# Bounds from the two-particle reduced Hamiltonian: 5 electrons in 6 orbitals of NaS at 3.25 Å

NaS, with its nuclei 3.25 Å apart along z. We keep 5 electrons in 6 localized ROHF/cc-pVDZ orbitals of the doublet, and freeze the other 22. Filled in the mean field: 1 = px(S), 2 = σ(Na–S). Half filled: 3 = py(S). Empty: 4 = σ*(Na–S), 5 = sp(Na), 6 = py(Na).

H = Σ h_pq E_pq + ½ Σ (pq|rs) (E_pq E_rs − δ_qr E_ps), where E_pq = a†_p↑ a_q↑ + a†_p↓ a_q↓. It is defined by these rounded integrals, in units of 10 millihartree, with h_pq = h_qp and (pq|rs) = (qp|rs) = (rs|pq). Any others are zero.
h11 = −183, h22 = −202, h33 = −185, h44 = −104, h55 = −60, h66 = −66, h24 = 29, h25 = 6, h36 = 10, h45 = −2
(11|11) = 44, (11|22) = 39, (11|33) = 40, (11|44) = 22, (11|55) = 11, (11|66) = 13, (22|22) = 49, (22|33) = 40, (22|44) = 26, (22|55) = 13, (22|66) = 15, (33|33) = 46, (33|44) = 22, (33|55) = 11, (33|66) = 14, (44|44) = 21, (44|55) = 15, (44|66) = 16, (55|55) = 22, (55|66) = 16, (66|66) = 17
(12|12) = 4, (13|13) = 2, (14|14) = 1, (23|23) = 4, (24|24) = 4, (34|34) = 1, (45|45) = 1, (46|46) = 2, (56|56) = 2
(11|24) = −7, (11|25) = −1, (11|36) = −3, (11|45) = −1, (22|24) = −8, (22|25) = −2, (22|36) = −2, (33|24) = −8, (33|25) = −1, (33|36) = −3, (33|45) = −1, (44|24) = −1, (44|25) = −1, (44|45) = 1, (55|24) = 1, (55|25) = 1, (55|45) = 2, (66|24) = 1, (66|45) = 1
(12|14) = −1, (23|34) = −1, (23|46) = 1, (24|36) = 1, (26|46) = 1, (46|56) = 1

Proved bounds are rounded outwards, and the gaps between them come from the printed numbers. Means, estimates and other approximate numbers below are rounded one at a time, so a list of them can miss its exact total in the last digit, and one that shows as zero may just be small. The bounds and gains that are used to compare choices come from unrounded coefficients, so a proof with rounded ones can differ from them. Choices that are combined are tuned again together, so their gains do not simply add.

The aim is to bound the lowest energy E of 5 electrons from below, with a proof that diagonalizes only a two-particle matrix.

## A trial state

H is small enough to diagonalize numerically, so we use the ground state and its energy to choose a short trial state, allowing up to nine configurations and 36 determinants in all. For an upper bound, mix these configurations, where |22↑000⟩ means a†_1↑ a†_1↓ a†_2↑ a†_2↓ a†_3↑ acting on the vacuum, and so on:
φ1 = |22↑000⟩
φ2 = |20↑200⟩
The determinant |22↑000⟩ has the energy −2·183 − 2·202 − 185 + 44 + 49 + 4·39 + 2·40 + 2·40 − 2·4 − 2 − 4 = −560. By the Slater–Condon rules, the lower triangle of ⟨φi|H + 560|φj⟩ is
φ1: 0
φ2: 4, 73
Take ψ = 20 φ1 − φ2. Then ⟨ψ|H + 560|ψ⟩ = −87 and ⟨ψ|ψ⟩ = 401, so E ≤ −560 − 87/401 ≤ −560.21.

## Putting every pair in the lowest pair state

Each of N particles belongs to N − 1 pairs, so H is the sum over all pairs of M/(N − 1), where M = h(1) + h(2) + (N − 1) v(1, 2) is Coleman's reduced Hamiltonian for two particles, and v is the repulsion. If M's lowest eigenvalue is m, then M − m is a sum of projectors on pair states, each of which contributes the square of an operator that removes a pair. There are N(N − 1)/2 pairs, so E ≥ N m/2.

Write s12 for the singlet pair state of orbitals 1 and 2, t12 for their triplets, and so on. The diagonal of M is 2 h_pp + (N − 1)(pp|pp) for s_pp, and h_pp + h_qq + (N − 1)((pp|qq) ± (pq|pq)) for s_pq and t_pq. All eigenvalues below include the off-diagonal elements too, and were bounded in exact arithmetic.

With N = 5 electrons, the diagonal is
s11 −190, s12 −213, s13 −200, s14 −195, s15 −199, s16 −197, s22 −208, s23 −211, s24 −186, s25 −210, s26 −208, s33 −186, s34 −197, s35 −201, s36 −195, s44 −124, s45 −100, s46 −98, s55 −32, s56 −54, s66 −64
t12 −245, t13 −216, t14 −203, t15 −199, t16 −197, t23 −243, t24 −218, t25 −210, t26 −208, t34 −205, t35 −201, t36 −195, t45 −108, t46 −114, t56 −70
Its lowest singlet and triplet eigenvalues are at least −224.52 and −245.75, so E ≥ −2.5·245.75 = −614.375.

The same can be done with the 7 holes. The completely filled state has the energy −191. Holes repel each other as electrons do, and their one-particle matrix is minus the Fock matrix of that state, h′_pq = −h_pq − Σ_r (2 (pq|rr) − (pr|rq)):
h′11 = −104, h′22 = −101, h′33 = −108, h′44 = −110, h′55 = −91, h′66 = −95, h′24 = 5, h′25 = 1, h′36 = 3, h′45 = 2

With N = 7 holes, the diagonal is
s11 56, s12 53, s13 40, s14 −76, s15 −129, s16 −121, s22 92, s23 55, s24 −31, s25 −114, s26 −106, s33 60, s34 −80, s35 −133, s36 −119, s44 −94, s45 −105, s46 −97, s55 −50, s56 −78, s66 −88
t12 5, t13 16, t14 −88, t15 −129, t16 −121, t23 7, t24 −79, t25 −114, t26 −106, t34 −92, t35 −133, t36 −119, t45 −117, t46 −121, t56 −102
Its lowest singlet and triplet eigenvalues are at least −134.03 and −134.42, so E ≥ −191 − 3.5·134.42 = −661.47.

Electrons do better, so go on with electrons. The bound is still about 54.2 below the upper bound.

## Limits on how the pairs can be distributed

From now on let s12 and t12 also stand for the mean numbers of electron pairs in those states, and n1 for the mean number of electrons in orbital 1. Counting pairs gives 4 n1 = 2 s11 + Σ_q (s1q + t1q), over q ≠ 1. The bound lets all 10 pairs sit in one state, which fermions can't do. None of these quantities can be negative:
- 4 − Σ s, summed over all singlet states, which is half the excess of the total spin squared over its least value.
- 1 − n_p + s_pp, 2 − n_p − n_q + 2 s_pq and 6 − 3 n_p − 3 n_q + 2 t_pq, from squaring the operators that add a pair of electrons (the Q condition).
- n_p − 2 s_pp, n_p + s_pq − t_pq and 3 n_p − 3 s_pq − t_pq, from squaring the operators that flip a spin in p, or move a particle from p to q without or with a spin matrix (the G condition).
Subtracting any positive multiples of them from H only lowers it, and changes only the diagonal of M and a constant. Subtracting x s_pq or x t_pq lowers that element by 4x, and subtracting x n_p lowers each element by x for each of its particles in p.

Optimizing all 103 quantities together shows that they could raise the bound to about −571.11 (computed, not proved), and we look for a short proof that comes close to that. We add a few quantities at a time, and stop when the rest would close little of the gap to the upper bound.

## Round 1

The bound so far would be reached by about these numbers of pairs, after sharing out any under 0.1 among the rest:
t12 = 9.85, t14 = 0.15
They imply n ≈ (2.50, 2.46, 0.00, 0.04, 0.00, 0.00), against (2.00, 2.00, 1.00, 0.00, 0.00, 0.00) in ψ. That puts more than two electrons in orbitals 1 and 2. By itself a quantity can help only if it is negative for these numbers, and it can be used most heavily if it is nearly zero in ψ. Each table has a selection of the quantities not yet subtracted. Of those that are clearly negative, it has up to seven that are most negative compared with their effect on M, and any with Σ s. Of those that are clearly positive, it has the one that is smallest in ψ. The last column is what each quantity would add alone, with the best multiples (computed, not proved).

| quantity | for these numbers | in ψ | gain |
| --- | --- | --- | --- |
| 4 − Σ s | 4.00 | 0.00 | 0.0 |
| 1 − n1 + s11 | −1.50 | 0.00 | 3.7 |
| 1 − n2 + s22 | −1.46 | 0.00 | 12.6 |
| 2 − n1 − n2 + 2 s12 | −2.96 | 0.00 | 8.2 |
| n1 + s12 − t12 | −7.35 | 0.00 | 6.1 |
| 3 n1 − 3 s12 − t12 | −2.35 | 0.01 | 6.1 |
| n2 + s12 − t12 | −7.39 | 0.00 | 4.6 |
| 3 n2 − 3 s12 − t12 | −2.46 | 0.00 | 1.5 |

Optimizing these together, and leaving out those that add little, leads us to subtract
9.8(1 − n2 + s22) + 11.7(2 − n1 − n2 + 2 s12) + 5.8(3 n1 − 3 s12 − t12)

This leaves the constant 33.2 to pay, and the diagonal of M becomes
s11 −201.4, s12 −221.2, s13 −205.7, s14 −200.7, s15 −204.7, s16 −202.7, s22 −204.2, s23 −189.5, s24 −164.5, s25 −188.5, s26 −186.5, s33 −186, s34 −197, s35 −201, s36 −195, s44 −124, s45 −100, s46 −98, s55 −32, s56 −54, s66 −64
t12 −206, t13 −221.7, t14 −208.7, t15 −204.7, t16 −202.7, t23 −221.5, t24 −196.5, t25 −188.5, t26 −186.5, t34 −205, t35 −201, t36 −195, t45 −108, t46 −114, t56 −70
Its lowest singlet and triplet eigenvalues are at least −221.85 and −222.01, so E ≥ −2.5·222.01 − 33.2 = −588.225.

## Round 2

The bound so far would be reached by about these numbers of pairs, after sharing out any under 0.1 among the rest:
s11 = 0.59, s12 = 0.55, s22 = 1.57, s33 = 0.12, t13 = 0.46, t23 = 6.6, t35 = 0.11
They imply n ≈ (0.55, 2.57, 1.85, 0.00, 0.03, 0.00).

| quantity | for these numbers | in ψ | gain |
| --- | --- | --- | --- |
| 4 − Σ s | 1.17 | 0.00 | 0.0 |
| 1 − n3 + s33 | −0.73 | 0.00 | 4.9 |
| 6 − 3 n1 − 3 n2 + 2 t12 | −3.36 | 0.00 | 5.5 |
| 2 − n2 − n3 + 2 s23 | −2.43 | 0.00 | 8.8 |
| n2 + s23 − t23 | −4.03 | 1.00 | 9.6 |
| n3 + s23 − t23 | −4.75 | 0.00 | 11.6 |
| 6 − 3 n2 − 3 n4 + 2 t24 | −1.72 | 0.00 | 7.4 |
| 6 − 3 n2 − 3 n5 + 2 t25 | −1.80 | 0.01 | 7.3 |

Optimizing these together with the ones subtracted earlier, and leaving out those that add little, leads us to subtract, in all,
10.8(1 − n2 + s22) + 6.1(2 − n1 − n2 + 2 s12) + 1.8(3 n1 − 3 s12 − t12) + 3.7(2 − n2 − n3 + 2 s23) + 2.5(6 − 3 n2 − 3 n4 + 2 t24)

This leaves the constant 45.4 to pay, and the diagonal of M becomes
s11 −188.6, s12 −211.4, s13 −195.6, s14 −186.8, s15 −198.3, s16 −196.3, s22 −195, s23 −208.8, s24 −150.4, s25 −181.9, s26 −179.9, s33 −178.6, s34 −185.8, s35 −197.3, s36 −191.3, s44 −109, s45 −92.5, s46 −90.5, s55 −32, s56 −54, s66 −64
t12 −209, t13 −211.6, t14 −194.8, t15 −198.3, t16 −196.3, t23 −211.2, t24 −202.4, t25 −181.9, t26 −179.9, t34 −193.8, t35 −197.3, t36 −191.3, t45 −100.5, t46 −106.5, t56 −70
Its lowest singlet and triplet eigenvalues are at least −211.9 and −211.87, so E ≥ −2.5·211.9 − 45.4 = −575.15.

## Round 3

The bound so far would be reached by about these numbers of pairs, after sharing out any under 0.1 among the rest:
s11 = 0.24, s12 = 0.85, s22 = 0.88, s23 = 0.48, t12 = 3.04, t13 = 2.19, t14 = 0.51, t15 = 0.33, t23 = 1.48
They imply n ≈ (1.85, 1.90, 1.04, 0.13, 0.08, 0.00).

| quantity | for these numbers | in ψ | gain |
| --- | --- | --- | --- |
| 4 − Σ s | 1.55 | 0.00 | 0.0 |
| 1 − n1 + s11 | −0.61 | 0.00 | 0.8 |
| n1 + s12 − t12 | −0.34 | 0.00 | 0.4 |
| n2 + s12 − t12 | −0.29 | 0.00 | 0.1 |
| 2 − n1 − n3 + 2 s13 | −0.89 | 0.00 | 1.7 |
| n1 + s13 − t13 | −0.34 | 1.00 | 0.0 |
| n3 + s13 − t13 | −1.15 | 0.00 | 1.0 |
| n4 + s14 − t14 | −0.38 | 0.00 | 0.4 |

Optimizing these together with the ones subtracted earlier, and leaving out those that add little, leads us to subtract, in all,
11(1 − n2 + s22) + 5.7(2 − n1 − n2 + 2 s12) + 1.5(3 n1 − 3 s12 − t12) + 2(2 − n1 − n3 + 2 s13) + 1.5(n4 + s14 − t14) + 3.8(2 − n2 − n3 + 2 s23) + 3.5(6 − 3 n2 − 3 n4 + 2 t24)

This leaves the constant 55 to pay, and the diagonal of M becomes
s11 −183.6, s12 −206.4, s13 −207, s14 −188.8, s15 −195.8, s16 −193.8, s22 −190, s23 −204.6, s24 −146, s25 −179, s26 −177, s33 −174.4, s34 −182.2, s35 −195.2, s36 −189.2, s44 −106, s45 −91, s46 −89, s55 −32, s56 −54, s66 −64
t12 −204.8, t13 −207, t14 −184.8, t15 −195.8, t16 −193.8, t23 −206.2, t24 −206, t25 −179, t26 −177, t34 −190.2, t35 −195.2, t36 −189.2, t45 −99, t46 −105, t56 −70
Its lowest singlet and triplet eigenvalues are at least −207.3 and −207.3, so E ≥ −2.5·207.3 − 55 = −573.25.

## Round 4

The bound so far would be reached by about these numbers of pairs, after sharing out any under 0.1 among the rest:
s11 = 0.28, s12 = 0.71, s13 = 0.35, s22 = 1.06, s23 = 0.69, s33 = 0.12, t12 = 2.06, t13 = 1.45, t14 = 0.19, t15 = 0.22, t23 = 2.41, t24 = 0.3, t35 = 0.16
They imply n ≈ (1.39, 2.07, 1.33, 0.12, 0.10, 0.00).

| quantity | for these numbers | in ψ | gain |
| --- | --- | --- | --- |
| 4 − Σ s | 0.79 | 0.00 | 0.0 |
| 1 − n1 + s11 | −0.11 | 0.00 | 0.0 |
| 1 − n3 + s33 | −0.21 | 0.00 | 0.2 |
| 6 − 3 n1 − 3 n2 + 2 t12 | −0.25 | 0.00 | 0.0 |
| n3 + s23 − t23 | −0.40 | 0.00 | 0.1 |
| 3 n3 − 3 s23 − t23 | −0.51 | 0.01 | 0.0 |
| 6 − 3 n2 − 3 n5 + 2 t25 | −0.50 | 0.01 | 0.1 |
| 6 − 3 n2 − 3 n6 + 2 t26 | −0.22 | 0.01 | 0.0 |

Optimizing these together with the ones subtracted earlier, and leaving out those that add little, leads us to subtract, in all,
4(1 − n1 + s11) + 3.9(1 − n2 + s22) + 1.3(1 − n3 + s33) + 7.4(2 − n1 − n2 + 2 s12) + 3.3(3 n1 − 3 s12 − t12) + 2(2 − n1 − n3 + 2 s13) + 1.6(n4 + s14 − t14) + 3.6(n3 + s23 − t23) + 1.8(6 − 3 n2 − 3 n4 + 2 t24)

This leaves the constant 38.8 to pay, and the diagonal of M becomes
s11 −199, s12 −212.4, s13 −212.8, s14 −194.1, s15 −195.5, s16 −193.5, s22 −190.2, s23 −209, s24 −165.5, s25 −193.3, s26 −191.3, s33 −191.8, s34 −193.5, s35 −201.3, s36 −195.3, s44 −116.4, s45 −96.2, s46 −94.2, s55 −32, s56 −54, s66 −64
t12 −211.6, t13 −212.8, t14 −189.3, t15 −195.5, t16 −193.5, t23 −212.2, t24 −211.9, t25 −193.3, t26 −191.3, t34 −201.5, t35 −201.3, t36 −195.3, t45 −104.2, t46 −110.2, t56 −70
Its lowest singlet and triplet eigenvalues are at least −213.26 and −213.3, so E ≥ −2.5·213.3 − 38.8 = −572.05.

## Where the slack is

As we saw, all the quantities together give about −571.11. They only change the diagonal of M. The full D, Q and G conditions, whose squares also mix different orbitals, would give about −560.45 with the same limit on the spin (both computed, not proved).

The lower bound is at most 11.84 below the upper bound. Evaluating each nonnegative part in ψ shows where that slack lies.

| part | slack |
| --- | --- |
| 4(1 − n1 + s11) | 0.00 |
| 3.9(1 − n2 + s22) | 0.01 |
| 1.3(1 − n3 + s33) | 0.00 |
| 7.4(2 − n1 − n2 + 2 s12) | 0.00 |
| 3.3(3 n1 − 3 s12 − t12) | 0.05 |
| 2(2 − n1 − n3 + 2 s13) | 0.00 |
| 1.6(n4 + s14 − t14) | 0.00 |
| 3.6(n3 + s23 − t23) | 0.01 |
| 1.8(6 − 3 n2 − 3 n4 + 2 t24) | 0.00 |
| the pairs above the lowest eigenvalue of M | 11.76 |
| rounding of the total and of the rows above | 0.01 |

## Result

So −572.05 ≤ E ≤ −560.21 is proved for this Hamiltonian. The window is 11.84 wide (about 118 millihartree). Diagonalizing in floating point gives E ≈ −560.40, which isn't part of the proof.